Handy–Bessis bounds for the well x⁶ + 0.5x⁴ + x³ + 2x² + 0.5x

A particle on the whole line has H = ½p² + V, with V = x⁶ + 0.5x⁴ + x³ + 2x² + 0.5x and ħ = m = 1. Bound the lowest level, E₀.

Bounds, including derived ones, are rounded outwards (lower ones down, upper ones up). Widths come from the printed numbers.

The lowest state has no node, so μₜ = ∫xᵗψ dx are the moments of a positive measure. For a test function h, (H − E)h = R with
  R = −0.5h″ + (x⁶ + 0.5x⁴ + x³ + 2x² + 0.5x − E)h.
At E = E₀, ∫Rψ dx = 0. Taking h = xᵗ gives
  μₜ₊₆ + 0.5μₜ₊₄ + μₜ₊₃ + 2μₜ₊₂ + 0.5μₜ₊₁ − Eμₜ − 0.5t(t − 1)μₜ₋₂ = 0
With μ₀ = 1, in terms of E, μ₁, μ₂, μ₃, μ₄ and μ₅,
  μ₆ = E − 0.5μ₁ − 2μ₂ − μ₃ − 0.5μ₄
  μ₇ = Eμ₁ − 0.5μ₂ − 2μ₃ − μ₄ − 0.5μ₅
  μ₈ = 1 − 0.5E + 0.25μ₁ + μ₂ + Eμ₂ − 1.75μ₄ − μ₅
  μ₉ = −E + 3.5μ₁ − 0.5Eμ₁ + 2.25μ₂ + 2μ₃ + Eμ₃ + 0.5μ₄ − 1.75μ₅

Their Hankel matrix must be positive. For instance,
  μ₄μ₆ − μ₅² = Eμ₄ − 0.5μ₁μ₄ − 2μ₂μ₄ − μ₃μ₄ − 0.5μ₄² − μ₅² ≥ 0
Where that fails, some h has R > 0, which the integral above forbids at E₀. At E = 0.8,
  h = x⁴ + 0.5x³ − 3x² − 0.7x + 3.5
  h″ = 12x² + 3x − 6
  R = x¹⁰ + 0.5x⁹ − 2.5x⁸ + 0.55x⁷ + 4.5x⁶ − 1.85x⁵ − 5.5x⁴ + 0.2x³ + 3.05x² + 0.81x + 0.2
R is positive, with minimum 0.14 at x ≈ −0.145. As h > 0 too, the local energy E + R/h exceeds E, and E₀ > 0.8 (Barta).
At E = 1.16,
  h = x⁶ + x⁵ − 6x⁴ − 4x³ + 14.5x² + 4.7x − 12.8
  h″ = 30x⁴ + 20x³ − 72x² − 24x + 29
  R = x¹² + x¹¹ − 5.5x¹⁰ − 2.5x⁹ + 14.5x⁸ − 0.8x⁷ − 22.21x⁶ + 4.69x⁵ + 17.26x⁴ − 1.51x³ − 4.07x² + 0.148x + 0.348
R is positive, with minimum 0.048 at x ≈ −0.401. Here h changes sign at x ≈ −1.56 and 1.23. Kept only where h < 0, so that hR < 0, the test function is a trial state of energy below E, so E₀ < 1.16.
The table has the best bounds found as more moments are used, each with an exactly checked h. Diagonalization guides the search for E. The interval's width is relative to the first excitation energy, E₁ − E₀ ≈ 2.66.

moments up to | matrix size | E₀ | width | seconds
x⁶ | 4 | ≥ −0.1 | — | 0.02
x⁸ | 5 | ≥ −0.1 | — | 0.02
x¹⁰ | 6 | ≥ 0.89 | — | 0.02
x¹² | 7 | [0.89, 1.143] | 0.095 | 0.03
x¹⁴ | 8 | [1.077, 1.143] | 0.025 | 0.03
x¹⁶ | 9 | [1.084, 1.122] | 0.014 | 0.04
x²⁰ | 11 | [1.099, 1.1061] | 0.0027 | 0.06
x²⁴ | 13 | [1.10436, 1.10472] | 1.4×10⁻⁴ | 0.08
x²⁸ | 15 | [1.104483, 1.104561] | 2.9×10⁻⁵ | 0.1
x³² | 17 | [1.104509, 1.1045204] | 4.3×10⁻⁶ | 0.2
x⁴⁰ | 21 | [1.10451784, 1.10451801] | 6.4×10⁻⁸ | 0.3

Any positive factor may multiply both the measure and the test function, which changes the recursion. With moments up to x¹², and factors scaled to the diagonalized state's size:

factor | E₀ | width
exp(−0.5x²) | [1.061, 1.18] | 0.045
exp(−x²) | [1.04, 1.135] | 0.036
exp(−3x²) | [0.92, 1.34] | 0.16
exp(−0.4x⁴) | ≤ 3.4 | —
exp(−x⁴) | ≤ 1.48 | —
exp(−3x⁴) | ≤ 1.7 | —

With the factor exp(−x²),
  R = −0.5h″ + 2xh′ + (x⁶ + 0.5x⁴ + x³ + 0.5x + 1 − E)h
  μₜ₊₆ + 0.5μₜ₊₄ + μₜ₊₃ + 0.5μₜ₊₁ + [(2t + 1) − E]μₜ − 0.5t(t − 1)μₜ₋₂ = 0
At E = 1.03,
  h = x⁶ + 2x⁵ − 4x⁴ − 3x³ − 1.6x² − 16x + 43
  h′ = 6x⁵ + 10x⁴ − 16x³ − 9x² − 3.2x − 16
  h″ = 30x⁴ + 40x³ − 48x² − 18x − 3.2
  R = x¹² + 2x¹¹ − 3.5x¹⁰ − x⁹ − 1.6x⁸ − 21x⁷ + 52.17x⁶ + 8.34x⁵ − 42.88x⁴ + 4.29x³ + 9.648x² − 1.02x + 0.31
R is positive, with minimum 0.12 at x ≈ −0.653. Also h > 0, so E₀ > 1.03.
At E = 1.15,
  h = x⁶ − 10x⁵ + 25x⁴ + 4x³ + 24x² + 58x − 177
  h′ = 6x⁵ − 50x⁴ + 100x³ + 12x² + 48x + 58
  h″ = 30x⁴ − 200x³ + 300x² + 24x + 48
  R = x¹² − 10x¹¹ + 25.5x¹⁰ + 26.5x⁸ + 85.5x⁷ − 154.15x⁶ − 33x⁵ + 152.75x⁴ − 41.6x³ − 28.6x² + 6.8x + 2.55
R is positive, with minimum 0.23 at x ≈ −0.283. Here h changes sign at x ≈ −1.52 and 1.35, so E₀ < 1.15.

moments up to | E₀ with this factor | width | seconds
x⁶ | ≥ 0.5 | — | 0.01
x⁸ | [0.93, 1.41] | 0.18 | 0.02
x¹⁰ | [0.93, 1.20] | 0.10 | 0.02
x¹² | [1.04, 1.135] | 0.036 | 0.02
x¹⁴ | [1.095, 1.132] | 0.014 | 0.03
x¹⁶ | [1.099, 1.110] | 0.0041 | 0.04
x²⁰ | [1.10405, 1.1054] | 5.1×10⁻⁴ | 0.05
x²⁴ | [1.10441, 1.104556] | 5.5×10⁻⁵ | 0.08
x²⁸ | [1.1045144, 1.104530] | 5.9×10⁻⁶ | 0.1
x³² | [1.1045167, 1.10451834] | 6.2×10⁻⁷ | 0.2
x⁴⁰ | [1.10451790, 1.10451793] | 1.1×10⁻⁸ | 0.3

E₀ is concave in the coefficient of x⁶ in V, with slope ⟨x⁶⟩. The same method gives E₀ ≥ 1.0830133 at 0.8 and E₀ ≥ 1.1237356 at 1.2. The chords to E₀ ≤ 1.10451793 at 1 put ⟨x⁶⟩ in [0.096, 0.108], and diagonalization gives 0.101.

Perturbation theory about the oscillator 2x², whose lowest state is exp(−x²), multiplies that state by 1 + h₁ + h₂ + …, with
  h₁ = (−96x − 63x² − 32x³ − 42x⁴ − 16x⁶)/192
  h₂ = (1602720x + 2151765x² + 1209600x³ + 1373295x⁴ + 697536x⁵ + 644420x⁶ + 247680x⁷ + 248220x⁸ + 35840x⁹ + 63168x¹⁰ + 8960x¹²)/2580480
Its partial sums, of the terms as rounded, compare with the best bounds on E₀ as follows.

order | energy term | sum | (sum − nearer bound)/(E₁ − E₀)
0 and 1 | 85/64 ≈ 1.328 | 1.328 | 0.084
2 | −6831/8192 ≈ −0.834 | 0.494 | −0.23
3 | ≈ 4.451 | 4.945 | 1.4
4 | ≈ −46.190 | −41.245 | −16

Let E* be the lowest level for V = x⁶ + 0.5x⁴ + x³ + 2x² + 0.25x. With test functions exp(−x²) h,
  R = −0.5h″ + 2xh′ + (x⁶ + 0.5x⁴ + x³ + 0.25x + 1 − E)h
  μₜ₊₆ + 0.5μₜ₊₄ + μₜ₊₃ + 0.25μₜ₊₁ + [(2t + 1) − E]μₜ − 0.5t(t − 1)μₜ₋₂ = 0
  μ₆ = −1 + E − 0.25μ₁ − μ₃ − 0.5μ₄
  μ₇ = −3μ₁ + Eμ₁ − 0.25μ₂ − μ₄ − 0.5μ₅
  μ₈ = 1.5 − 0.5E + 0.125μ₁ − 5μ₂ + Eμ₂ + 0.25μ₃ + 0.25μ₄ − μ₅
At E = 1.07,
  h = x⁶ + x⁵ − 4x⁴ − 2x³ − 3x² − 9.7x + 35
  h′ = 6x⁵ + 5x⁴ − 16x³ − 6x² − 6x − 9.7
  h″ = 30x⁴ + 20x³ − 48x² − 12x − 6
  R = x¹² + x¹¹ − 3.5x¹⁰ − 0.5x⁹ − 4x⁸ − 14.45x⁷ + 43.68x⁶ + 1.08x⁵ − 39.42x⁴ + 12.39x³ + 9.785x² − 3.971x + 0.55
R is positive, with minimum 0.18 at x ≈ −0.731. Also h > 0, so E* > 1.07.
At E = 1.25,
  h = x⁴ + 2x² + 2x − 8.8
  h′ = 4x³ + 4x + 2
  h″ = 12x² + 4
  R = x¹⁰ + 2.5x⁸ + 3x⁷ − 7.8x⁶ + 3.25x⁵ + 5.35x⁴ − 8.3x³ + 2x² + 1.3x + 0.2
R is positive, with minimum 0.080 at x ≈ −0.156. Here h changes sign at x ≈ −1.62 and 1.30, so E* < 1.25.
Moments up to x⁴⁰ put E* in [1.13515565, 1.13515567], and E* − E₀ in [0.03063772, 0.03063777].